A sum of squares for an interacting p-wave superconductor on a star with four arms

The c are fermion operators, and n = c†c. The number of particles is free. Enclose the lowest eigenvalue E₀ of
  (a) H = 3n₁ + 3n₂ + 3n₃ + 3n₄ + 3n₅ − 2n₁n₂ − 2n₁n₃ − 2n₁n₄ − 2n₁n₅ + (2c₂c₁ + 2c₃c₁ + 2c₄c₁ + 2c₅c₁ − c†₁c₂ − c†₁c₃ − c†₁c₄ − c†₁c₅ + h.c.)
  (b) H = −n₁ − n₂ − n₃ − n₄ − n₅ − n₁n₂ − n₁n₃ − n₁n₄ − n₁n₅ + (c₂c₁ + c₃c₁ + c₄c₁ + c₅c₁ − 2c†₁c₂ − 2c†₁c₃ − 2c†₁c₄ − 2c†₁c₅ + h.c.)

Bounds are rounded outwards (lower ones down, upper ones up). Unless stated otherwise, percentages come from the rounded numbers as printed.

(a) The aim is to write the energy as a constant plus squares A†A, whose means cannot be negative. H is unchanged by complex conjugation and the site permutations (2 3 4 5) and (2 3). Average the ground state over the group that these generate, and write ≃ between operators that then have equal means. Then H ≃ 3n₁ + 12n₂ + 16c₂c₁ − 8c†₁c₂ − 8n₁n₂. Take
  A₁ = 8c₁ − 8c₃ + 2c₅ + 2c†₂ + 2c†₃ + 4c†₄ + 2c†₅ + 8n₁c₃ − 2n₁c₅ − 2n₁c†₂ − 2n₁c†₃ − 4n₁c†₄ − 2n₁c†₅ + 4n₄c₁ − 3n₅c₁
    A₁†A₁ = 28 + 36n₁ − 4n₂ + 60n₃ − 16n₄ + 4n₁n₂ − 60n₁n₃ + 96n₁n₄ − 39n₁n₅ − 24n₁n₄n₅ + (16c₂c₁ + 16c₃c₁ + 48c₄c₁ + 10c₅c₁ + 16c₃c₂ − 4c₅c₂ − 32c₄c₃ − 20c₅c₃ − 8c₅c₄ − 64c†₁c₃ + 16c†₁c₅ − 4c†₂c₃ − 8c†₂c₄ − 4c†₂c₅ − 8c†₃c₄ − 20c†₃c₅ − 8c†₄c₅ − 16n₁c₃c₂ + 4n₁c₅c₂ + 32n₁c₄c₃ + 20n₁c₅c₃ + 8n₁c₅c₄ + 4n₁c†₂c₃ + 8n₁c†₂c₄ + 4n₁c†₂c₅ + 8n₁c†₃c₄ + 20n₁c†₃c₅ + 8n₁c†₄c₅ + 8n₄c₂c₁ + 8n₄c₃c₁ + 8n₄c₅c₁ − 32n₄c†₁c₃ + 8n₄c†₁c₅ − 6n₅c₂c₁ − 6n₅c₃c₁ − 12n₅c₄c₁ + 24n₅c†₁c₃ + h.c.) ≃ 28 + 36n₁ + 40n₂ + 180c₂c₁ − 96c†₁c₂ − 104c†₂c₃ + n₁n₂ + 104n₁c†₂c₃ − 24n₁n₂n₃
  A₂ = c†₁c₃ + c†₁c₄ (a G condition, as squares of one-body operators are called)
    A₂†A₂ = n₃ + n₄ − n₁n₃ − n₁n₄ + (c†₃c₄ − n₁c†₃c₄ + h.c.) ≃ 2n₂ + 2c†₂c₃ − 2n₁n₂ − 2n₁c†₂c₃
Let W = A₁†A₁ + 52A₂†A₂, and compare it with the energy term by term:
operator | coefficient in W | in 12H
c†₁c₂ | −96 | −96
c₂c₁ | 180 | 192
n₁n₂ | 1 + 52·(−2) = −103 | −96
n₁ | 36 | 36
n₂ | 40 + 52·2 = 144 | 144
c†₂c₃ | −104 + 52·2 = 0 | 0
n₁c†₂c₃ | 104 + 52·(−2) = 0 | 0
n₁n₂n₃ | −24 | 0
1 | 28 | 0
So 12H ≃ W − 28 + 12c₂c₁ + 7n₁n₂ + 24n₁n₂n₃. As ⟨W⟩ ≥ 0 and products of n's have means in [0, 1] and the other terms in [−½, ½], E₀ ≥ (−28 − 6)/12 = −17/6 ≥ −2.8334.

For an upper bound, take the state (unnormalized; a ket lists its sites' occupations, and its own creation operators stand in the order of those sites):
  3|00000⟩ − |11000⟩ − |10100⟩ − |10010⟩ − |10001⟩ on sites 1, 2, 3, 4 and 5, with ⟨c†₁c₂⟩ = ⟨c†₁c₃⟩ = ⟨c†₁c₄⟩ = ⟨c†₁c₅⟩ = 0, ⟨c₂c₁⟩ = ⟨c₃c₁⟩ = ⟨c₄c₁⟩ = ⟨c₅c₁⟩ = −3/13, ⟨n₁n₂⟩ = ⟨n₁n₃⟩ = ⟨n₁n₄⟩ = ⟨n₁n₅⟩ = ⟨n₂⟩ = ⟨n₃⟩ = ⟨n₄⟩ = ⟨n₅⟩ = 1/13, ⟨n₁⟩ = 4/13
This gives 0 from the hopping, 16·(−3/13) = −48/13 from the pairing, −8·(1/13) = −8/13 from the interaction and 3·(4/13) + 12·(1/13) = 24/13 from the site terms. So ⟨H⟩ = −32/13 ≤ −2.4615.

Hence −2.8334 ≤ E₀ ≤ −2.4615, a gap of 10% of the energy that the trial state gains by hopping and pairing (3.692). Numerically (uncertified) E₀ ≈ −2.4721, so the lower bound has 97% of the slack. Of the unrounded lower bound's slack in the ground state, in shares rounded to add up, the squares in turn hold 12%, 0%, and the leftover terms 88%.

(b) Average as before. Then H ≃ −n₁ − 4n₂ + 8c₂c₁ − 16c†₁c₂ − 4n₁n₂. Take
  A₁ = 7c†₄ + c†₅ + 5n₄c†₁
    A₁†A₁ = 50 − 24n₄ − n₅ − 25n₁n₄ − (35c†₁c₄ + 7c†₄c₅ + 5n₄c†₁c₅ + h.c.) ≃ 50 − 25n₂ − 70c†₁c₂ − 14c†₂c₃ − 25n₁n₂ − 10n₂c†₁c₃
  A₂ = 4c₂ + 3c₃ + 2c₅ − 23c†₁ − 8c†₂ − 2c†₄ + 3n₁c₄ − 15n₁c†₂ + 3n₂c†₁ + 4n₃c†₁ − 5n₄c₁ − 2n₅c†₁
    A₂†A₂ = 597 − 64n₁ − 177n₂ − 159n₃ − 4n₄ + 100n₅ − 336n₁n₂ + 168n₁n₃ + 34n₁n₄ − 96n₁n₅ + 24n₂n₃ − 12n₂n₅ − 16n₃n₅ − 24n₁n₂n₃ + 12n₁n₂n₅ + 16n₁n₃n₅ + (92c₂c₁ + 69c₃c₁ + 79c₄c₁ + 46c₅c₁ + 24c₃c₂ − 8c₄c₂ + 16c₅c₂ − 6c₄c₃ + 4c₅c₄ − 460c†₁c₂ − 46c†₁c₄ + 12c†₂c₃ − 16c†₂c₄ + 8c†₂c₅ + 6c†₃c₅ + 45n₁c₃c₂ + 69n₁c₄c₂ + 30n₁c₅c₂ − 18n₁c†₂c₄ + 9n₁c†₃c₄ + 6n₁c†₄c₅ − 9n₂c₃c₁ − 9n₂c₄c₁ − 6n₂c₅c₁ + 6n₂c†₁c₄ − 16n₃c₂c₁ − 12n₃c₄c₁ − 8n₃c₅c₁ + 92n₃c†₁c₂ + 8n₃c†₁c₄ + 40n₄c₂c₁ − 20n₄c†₁c₂ − 15n₄c†₁c₃ − 10n₄c†₁c₅ + 8n₅c₂c₁ + 6n₅c₃c₁ + 6n₅c₄c₁ − 46n₅c†₁c₂ − 4n₅c†₁c₄ + h.c.) ≃ 597 − 64n₁ − 240n₂ + 572c₂c₁ − 1012c†₁c₂ + 20c†₂c₃ − 230n₁n₂ − 4n₂n₃ − 6n₁c†₂c₃ + 22n₂c†₁c₃ + 4n₁n₂n₃
Let W = 2A₁†A₁ + A₂†A₂:
operator | in W | in 72H
c†₁c₂ | 2·(−70) − 1012 = −1152 | −1152
c₂c₁ | 572 | 576
n₁n₂ | 2·(−25) − 230 = −280 | −288
n₁ | −64 | −72
n₂ | 2·(−25) − 240 = −290 | −288
c†₂c₃ | 2·(−14) + 20 = −8 | 0
n₂c†₁c₃ | 2·(−10) + 22 = 2 | 0
n₁c†₂c₃ | −6 | 0
n₂n₃ | −4 | 0
n₁n₂n₃ | 4 | 0
1 | 2·50 + 597 = 697 | 0
So 72H ≃ W − 697 − 8n₁ + 2n₂ + 4c₂c₁ + 8c†₂c₃ − 8n₁n₂ + 4n₂n₃ + 6n₁c†₂c₃ − 2n₂c†₁c₃ − 4n₁n₂n₃. Thus E₀ ≥ (−697 − 8 − 2 − 4 − 8 − 3 − 1 − 4)/72 = −727/72 ≥ −10.0973.

For an upper bound, take the state:
  3|11110⟩ − 3|11101⟩ + 3|11011⟩ − 3|10111⟩ − 4|01111⟩ on sites 1, 2, 3, 4 and 5, with ⟨c†₁c₂⟩ = ⟨c†₁c₃⟩ = ⟨c†₁c₄⟩ = ⟨c†₁c₅⟩ = 3/13, ⟨c₂c₁⟩ = ⟨c₃c₁⟩ = ⟨c₄c₁⟩ = ⟨c₅c₁⟩ = 0, ⟨n₁n₂⟩ = ⟨n₁n₃⟩ = ⟨n₁n₄⟩ = ⟨n₁n₅⟩ = 27/52, ⟨n₁⟩ = 9/13, ⟨n₂⟩ = ⟨n₃⟩ = ⟨n₄⟩ = ⟨n₅⟩ = 43/52
This gives −16·(3/13) = −48/13 from the hopping, 0 from the pairing, −4·(27/52) = −27/13 from the interaction and −9/13 − 4·(43/52) = −4 from the site terms. So ⟨H⟩ = −127/13 ≤ −9.7692.

Hence −10.0973 ≤ E₀ ≤ −9.7692, a gap of 8.9% of the energy that the trial state gains by hopping and pairing (3.692). Numerically E₀ ≈ −9.7720, so the lower bound has over 99% of the slack. The squares hold 2%, 10%, and the leftover terms 88%.